Lower bounds from spin-reflection positivity for a C₁₂H₈ hydrocarbon with two squares and one hexagon in the Pariser–Parr–Pople model

The molecule is C₁₂H₈, with the SMILES C=C1C=C2C1=C1C(=C)C=CC=C21. Its 12 carbons, numbered in that order, have one π orbital each, and the 14 bonds are 1–2–…–8, 9–10–11–12, 2–5, 4–12, 6–12 and 7–9. The Hamiltonian is H = −t Σ hᵢⱼ + U Σ nᵢ↑nᵢ↓ + Σ Vᵢⱼ(nᵢ − 1)(nⱼ − 1), where hᵢⱼ = Σσ (c†ᵢσ cⱼσ + h.c.) hops along a bond. Here t = 2.4 eV and U = 11.26 eV. The geometry is idealized as flat, with bonds of 1.4 Å, regular rings and radial bonds from the rings. The last sum has each pair of atoms once. At r Å apart, Vᵢⱼ is Ohno's form U/√(1 + (Ur/14.4)²) rounded to 0.01 eV, which at the shortest distances gives 7.59 eV at 1.40 Å, 6.11 eV at 1.98 Å and 5.25 eV at 2.425 Å.

E(M) is the lowest energy of this finite lattice model with 12 π electrons and Sᶻ = M, that is, with total spin at least M. We certify these energies and the spin gap.

Bounds are rounded outwards (lower ones down, upper ones up), unless marked ≈. Differences and percentages come from the printed numbers, and errors marked < are rounded up.

Atoms 1, 3, 5, 7, 10 and 12 form one sublattice, against six in the other, and we start from half the difference, M = 0. Exchange particles and holes for the down spins, with a sign on one sublattice. A state becomes a 924×924 matrix W, indexed by the occupations a of six up electrons and b of six down holes. H acts as L(W) = TW + WT + D∘W, where T is the spinless hopping, ∘ multiplies entries, and D(a, b) = ½Σᵢⱼ Vᵢⱼ(aᵢ − bᵢ)(aⱼ − bⱼ) with Vᵢᵢ = 11.26 eV. Moving one electron from atom 1 to 2 costs D = 11.26 − 7.59 = 3.67 eV. The matrix V has no eigenvalue below 1.50 eV, so the cross term −a·Vb is minus a Gram matrix.

Replacing a Hermitian W by |W| can't raise that term and changes no other, so some lowest state has W₀ ⪰ 0 (Lieb). If W ≻ 0 and L(W) ⪰ eW, then E(0) tr(W₀W) = tr(W₀L(W)) ≥ e tr(W₀W). This matrix form of Barta's bound needs only 924×924 factorizations for 853,776 amplitudes. The Hückel levels are ±6.3114, ±4.5548, ±3.2471, ±2.7734, ±1.2032 and ±0.6135 eV. W = 1 has L(W) = 2T, so the lowest six give e ≈ 2×(−18.7034) = −37.4068 eV. The best determinant found gives −25.07329 eV and a converged Lanczos vector −26.80517 eV. Errors below are measured from the latter, as shares of the correlation energy between the two, 1.73188 eV.

The matrix exp(−βT) is a projected spin-density-wave state, and multiplying its entries by exp(−gD), a Jastrow factor, keeps it positive (β and g are in 1/eV). With tr W² = 1 and δ = 10⁻⁷ added to the diagonal, the largest e and the Rayleigh quotient bracket E(0) (a dash is below −100):

β | g = 0 | g = 0.02 | g = 0.05 | g = 0.07 | g = 0.1
0.3 | [−44, −24.5] | [−30.1, −24.2] | [−29.0, −23.6] | [−29.3, −23.0] | [−29.9, −22.0]
0.5 | [–, −25.4] | [−77, −25.81] | [−30.3, −25.93] | [−28.1, −25.7] | [−28.9, −25.3]
0.7 | [–, −25.3] | [–, −25.89] | [−43, −26.36] | [−30.5, −26.43] | [−29.0, −26.23]
1.5 | [–, −24.5] | [–, −25.3] | [−73, −26.19] | [−57, −26.48] | [−45, −26.58]
3 | [–, −24.1] | [–, −25.0] | [–, −25.91] | [−90, −26.25] | [−77, −26.42]
10 | [–, −24.0] | [–, −24.9] | [–, −25.86] | [–, −26.20] | [–, −26.38]

The best lower bound here, at β = 0.5 and g = 0.07, errs by 75%, and the best upper bound, at β = 1.5 and g = 0.1, by 13%. The latter state's own lower bound is worse than that of W = 1. Lanczos vectors grown from W = 1 needn't be positive, so δ is tuned for their lower bounds.

steps | least eigenvalue of W | δ | E(0) ≥ | error | E(0) ≤ | error
4 | −0.03 | 0.1 | −32.36 | 321% | −21.483 | 307%
8 | −0.01 | 0.1 | −28.61 | 104% | −26.066 | 43%
12 | −0.006 | 0.1 | −30.22 | 197% | −26.711 | 5.4%
16 | −9×10⁻⁴ | 0.01 | −28.32 | 87% | −26.7976 | 0.44%
24 | −7×10⁻⁵ | 3×10⁻⁴ | −27.04 | 14% | −26.80510 | 0.0040%
32 | −10⁻⁵ | 10⁻⁴ | −26.837 | 1.8% | −26.80517 | <0.0006%

After 104 Lanczos steps, W's eigenvalues begin 0.853, 0.346, 0.204, 0.163 and 0.129. With δ = 10⁻⁹ it proves −26.80518 ≤ E(0) ≤ −26.80517 eV, in 14 s. Other sectors go the same way.

M | size of W | free electrons | E(M) ≥ | E(M) ≤ | E(M) − E(M − 1)
0 | 924 | −37.4068 | −26.8052 | −26.8051 | –
1 | 792 | −36.1798 | −26.0553 | −26.0552 | [0.7498, 0.7500]
2 | 495 | −33.7734 | −24.3795 | −24.3794 | [1.6757, 1.6759]
3 | 220 | −28.2266 | −20.2006 | −20.2005 | [4.1788, 4.1790]
4 | 66 | −21.7324 | −15.2368 | −15.2367 | [4.9637, 4.9639]
5 | 12 | −12.6228 | −8.9233 | −8.9232 | [6.3134, 6.3136]
6 | 1 | 0.0000 | 0.0000 | 0.0000 | [8.9232, 8.9233]

So the ground state is a singlet, and the lowest state of higher spin is 0.7498 to 0.7500 eV above it, against 1.2270 eV for free electrons.